Intermediate Hamiltonians for a Coulomb potential with a Gaussian core in two dimensions

In the continuum in two dimensions, H = −½∇² + V(r) in atomic units, with V(r) = −1/r + 2e^(−0.25r²). Bound the lowest level E with m = 0 and with |m| = 1, by splitting off a solvable Coulomb Hamiltonian H₀ and projecting the rest on N functions. Errors, in brackets, are relative to the binding energy.

Bounds are rounded outwards (lower ones down, upper ones up), and the Sturmians' κ and Z in the safe direction. Errors come from the printed numbers.

Write H = H₀ + W with W > 0. By Cauchy–Schwarz, W ≥ Σ|i⟩(B⁻¹)ᵢⱼ⟨j| for any N functions, where Bᵢⱼ = ⟨i|1/W|j⟩. Bazley takes H₀'s lowest eigenstates, so the levels are bounded below by those of an N×N matrix, but capped at the first level of H₀ that is left out. Ritz's upper bound uses ⟨i|W|j⟩ in place of B⁻¹. Integrals and eigenvalues are enclosed in interval arithmetic, and errors are measured from the middle of a validated node count's interval. The tables give that matrix's lowest eigenvalue, the cap, and the resulting bounds.

For m = 0, −0.203368 < E < −0.203367, and the next level is between −0.1165 and −0.1164. The base potential −1.05/r leaves W = 0.05/r + 2e^(−0.25r²). H₀'s levels begin −2.205, −0.245 and −0.0882, and its first two reduced radial functions are √r e^(−21r/10) and (1 − 7r/5)√r e^(−7r/10). In the first, ⟨1/W⟩ ≈ 0.505078, whose inverse 1.97989 replaces ⟨W⟩ ≈ 2.06019. For N = 2, with normalized functions, B ≈ [[0.5050778, −0.1049736], [−0.1049736, 23.90804]] and B⁻¹ ≈ [[1.98170, 0.00870110], [0.00870110, 0.0418651]].
N | matrix's lowest | cap | lower | Ritz | lower, next level
1 | −0.2251 | −0.245 | −0.245 (20%) | −0.144 (29%) | −0.245 (110%)
2 | −0.2265 | −0.0882 | −0.227 (12%) | −0.1981 (2.6%) | −0.200 (72%)
3 | −0.2264 | −0.045 | −0.227 (12%) | −0.1981 (2.6%) | −0.190 (63%)
4 | −0.2264 | −49/1800 | −0.227 (12%) | −0.1982 (2.5%) | −0.185 (59%)
6 | −0.2264 | −441/33800 | −0.227 (12%) | −0.1982 (2.5%) | −0.182 (56%)
The cap sets the lower bound on E at N = 1.

Bound Coulomb states are not complete, but the Sturmians Sₙ, which are √r e^(−κr) times Laguerre polynomials orthonormal in the weight 1/r, are. With a base −Z/r, they make H₀ + ½κ² diagonal, with entries κ(n + 0.5) − Z for n = 0, 1, …. Projecting W on Sₙ/r then proves E ≥ −½κ² if that diagonal plus B⁻¹ is positive, and no omitted entry is negative. Any Z ≥ 1 keeps W positive, and Z is taken about as large as the omitted entries allow. The Ritz column uses its own κ, at which −½κ² is its result. For N = 1, κ = 0.938 and Z = 1.39 give the entries −0.921 and 0.017, and B⁻¹ ≈ 0.921031 lifts the first to 0.000031. For N = 2, κ = 0.741 and Z = 1.84 give the entries −1.4695, −0.7285 and 0.0125. Then B ≈ [[0.654399, 0.131826], [0.131826, 0.706647]], and the sum [[0.118289, −0.296204], [−0.296204, 0.741891]] has determinant 0.000021.
N | κ | Z | lower | Sturmian Ritz | time
1 | 0.938 | 1.39 | −0.440 (116%) | −0.026 (87%) | 0.1 s
2 | 0.741 | 1.84 | −0.275 (35%) | −0.090 (56%) | 0.3 s
3 | 0.676 | 2.3 | −0.229 (13%) | −0.131 (36%) | 0.4 s
4 | 0.649 | 2.9 | −0.2107 (3.6%) | −0.154 (24%) | 0.4 s
6 | 0.6389 | 4.1 | −0.20410 (0.36%) | −0.1965 (3.4%) | 0.8 s
From below, four Sturmians beat the best result with six bound states.

For |m| = 1, −0.1062168 < E < −0.1062167, and the next level is between −0.04910 and −0.04909. With the base −1.05/r, H₀'s levels begin −0.245, −0.0882 and −0.045, and its first two reduced radial functions are r^(3/2) e^(−7r/10) and (1 − 7r/25)r^(3/2) e^(−21r/50). In the first, ⟨1/W⟩ ≈ 16.4828, whose inverse 0.0606693 replaces ⟨W⟩ ≈ 0.552215. For N = 2, with normalized functions, B ≈ [[16.48281, −26.10257], [−26.10257, 166.7726]] and B⁻¹ ≈ [[0.0806625, 0.0126250], [0.0126250, 0.00797220]].
N | matrix's lowest | cap | lower | Ritz | lower, next level
1 | −0.1843 | −0.0882 | −0.185 (74%) | 0.308 (390%) | −0.0882 (80%)
2 | −0.1662 | −0.045 | −0.167 (57%) | −0.1023 (3.7%) | −0.0784 (60%)
3 | −0.1594 | −49/1800 | −0.160 (51%) | −0.1035 (2.6%) | −0.0764 (56%)
4 | −0.1562 | −441/24200 | −0.157 (48%) | −0.1039 (2.2%) | −0.0753 (53%)
6 | −0.1535 | −0.0098 | −0.154 (45%) | −0.1042 (1.9%) | −0.0744 (52%)

The deeper base −2.9/r, tuned for N = 6, has the levels −841/450, −0.6728 and −841/2450. In its lowest state, ⟨1/W⟩ ≈ 0.311232, whose inverse 3.21304 replaces ⟨W⟩ ≈ 3.94952. For N = 2, with normalized functions, B ≈ [[0.3112318, −0.1372574], [−0.1372574, 1.344986]] and B⁻¹ ≈ [[3.36446, 0.343347], [0.343347, 0.778541]].
N | matrix's lowest | cap | lower | Ritz | lower, next level
1 | 1.344 | −0.6728 | −0.673 (534%) | 2.09 (2070%) | −0.673 (1270%)
2 | 0.0255 | −841/2450 | −0.344 (224%) | 0.203 (291%) | −0.344 (601%)
3 | −0.10360 | −841/4050 | −0.208 (96%) | −0.1007 (5.2%) | −0.208 (324%)
4 | −0.1062445 | −841/6050 | −0.140 (32%) | −0.106188 (0.027%) | −0.1391 (183%)
6 | −0.1062452 | −841/11250 | −0.106246 (0.028%) | −0.106190 (0.025%) | −0.0748 (52%)
The cap sets the lower bound on E at N = 1, 2, 3 and 4.

With Sturmians, the entries are κ(n + 1.5) − Z. For N = 1, κ = 0.472 and Z = 1.17 give the entries −0.462 and 0.01, and B⁻¹ ≈ 0.464585 lifts the first to 0.0026. For N = 2, κ = 0.4642 and Z = 1.62 give the entries −0.9237, −0.4595 and 0.0047. Then B ≈ [[0.9140204, −0.4032008], [−0.4032008, 1.209377]], and the sum [[0.359017, 0.427652], [0.427652, 0.509949]] has determinant 0.00019.
N | κ | Z | lower | Sturmian Ritz | time
1 | 0.472 | 1.17 | −0.1114 (4.9%) | −0.056 (47%) | 90 ms
2 | 0.4642 | 1.62 | −0.1078 (1.5%) | −0.1037 (2.4%) | 0.3 s
3 | 0.4623 | 2 | −0.10687 (0.62%) | −0.1041 (2.0%) | 0.4 s
4 | 0.4613 | 2.5 | −0.10640 (0.17%) | −0.10529 (0.87%) | 0.6 s
6 | 0.46102 | 3.4 | −0.106270 (0.050%) | −0.106117 (0.094%) | 1.1 s
From below, these Sturmians don't beat the best result with six bound states.